Stability against breakup of charges (+4, −1, −1, −1, −1) of masses (10, 5, 2, 1, 1)

Five point charges move in continuous three-dimensional space, with H = Σ pᵢ²/2mᵢ + Σᵢ<ⱼ qᵢqⱼ/rᵢⱼ and ħ = 1. Particles 1 to 5 have charges +4, −1, −1, −1, −1 and masses 10, 5, 2, 1, 1. E is the bottom of the spectrum, at zero total momentum, with identical particles symmetric in space. Labels such as 12 name groups of particles. Is there a bound state, and by how much?

All bounds are rounded outwards (lower ones down, upper ones up). Percentages come from the printed numbers and, except the first trial function's, are rounded down.

By the HVZ theorem the continuum starts at the lowest breakup into two fragments. A trial energy proves binding only against lower bounds on those. A fragment with no attraction counts as 0, and a pair with attraction −g/r and ν = 1/mᵢ + 1/mⱼ has −g²/(2ν). Triples are bounded below by a verified local energy (Barta) or by their pairs, and quadruples by a splitting into triples. Upper bounds come from Gaussians or from their own breakups. Rounded outwards:
12: g = 4, ν = 0.3, energy [−26.667, −26.666]
13: g = 4, ν = 0.6, energy [−13.334, −13.333]
14, 15: g = 4, ν = 1.1, energy [−7.273, −7.272]
123: [−35.198, −35.116], at least 31% below its pair 12
124, 125: [−31.047, −30.985], at least 16% below its pair 12
134, 135: [−17.962, −17.923], at least 34% below its pair 13
145: [−12.422, −12.397], at least 70% below its pair 14
1234, 1235: [−37.494, −37.332]
1245: [−33.779, −33.640]
1345: [−20.891, −20.763]

The breakups, up to symmetry, are:
fragments | their charges | energy
1234 + 5 | +1, −1 | [−37.494, −37.332]
123 + 45 | +2, −2 | [−35.198, −35.116]
1245 + 3 | +1, −1 | [−33.779, −33.640]
124 + 35 | +2, −2 | [−31.047, −30.985]
345 + 12 | −3, +3 | [−26.667, −26.666]
1345 + 2 | +1, −1 | [−20.891, −20.763]
134 + 25 | +2, −2 | [−17.962, −17.923]
245 + 13 | −3, +3 | [−13.334, −13.333]
145 + 23 | +2, −2 | [−12.422, −12.397]
234 + 15 | −3, +3 | [−7.273, −7.272]
2345 + 1 | −4, +4 | 0
The lowest is 1234 + 5. If the lowest breakup has oppositely charged fragments, their 1/r tail binds them. Here every breakup is of that type. So the system is bound whatever a trial function gives.

A first trial function is exp(−Σ aᵢⱼrᵢⱼ²), with a₁₂ = 49, a₁₃ = 7.8, a₁₄ = a₁₅ = 0.76 and the rest zero. Its kinetic energy is (3/2)Σaν ≈ (3/2)(49 × 0.3 + 7.8 × 0.6 + 2 × 0.76 × 1.1) ≈ 31.6. Each ⟨1/r⟩ is √(8/(πΩ)), where Ω is the pair's resistance in a network of conductances aᵢⱼ: Ω₁₂ = 0.02041, Ω₁₃ = 0.1282, Ω₁₄ = Ω₁₅ = 1.316, Ω₂₃ = 0.1486, Ω₂₄ = Ω₂₅ = 1.336, Ω₃₄ = Ω₃₅ = 1.444, Ω₄₅ = 2.632. The potential energy is −4 × 11.17 − 4 × 4.457 − 8 × 1.391 + 4.140 + 2 × 1.381 + 2 × 1.328 + 0.9836 ≈ −63.1. The total, about −31.5, is 16% short of −37.494.

Sums of such Gaussians, symmetrized and with every aᵢⱼ locally optimized as a random search adds terms, under a growing cap on their widths, give in ball arithmetic the upper bounds U. Margins are relative, and rounded down.
Gaussians | U | margin below −37.494 | below −37.332 (no proof) | seconds
1 | −32.0 | −14.7% | −14.3% | 0.02
4 | −37.0 | −1.32% | −0.890% | 0.09
12 | −38.0 | 1.34% | 1.78% | 0.5
35 | −38.284 | 2.10% | 2.55% | 1.4
100 | −38.331 | 2.23% | 2.67% | 4.8
300 | −38.338 | 2.25% | 2.69% | 27

U first passes −37.494 with 12 Gaussians. The system is bound, by at least 0.844. A separate splitting of H into triples gives E ≥ −38.72, so the binding energy is at most 1.39.

In the last trial state (⟨1/r⟩ is rounded so as to raise the energy, and ⟨r⟩ is uncertified):
pairs | qᵢqⱼ | ⟨1/r⟩ | ⟨r⟩ | ⟨r⟩ of the pair alone
12 | −4 | 13.058 | 0.116 | 0.113
13 | −4 | 5.4116 | 0.287 | 0.225
14, 15 | −4 | 1.9235 | 0.850 | 0.413
23 | +1 | 4.6099 | 0.308 | –
24, 25 | +1 | 1.8488 | 0.857 | –
34, 35 | +1 | 1.6102 | 0.914 | –
45 | +1 | 1.0645 | 1.29 | –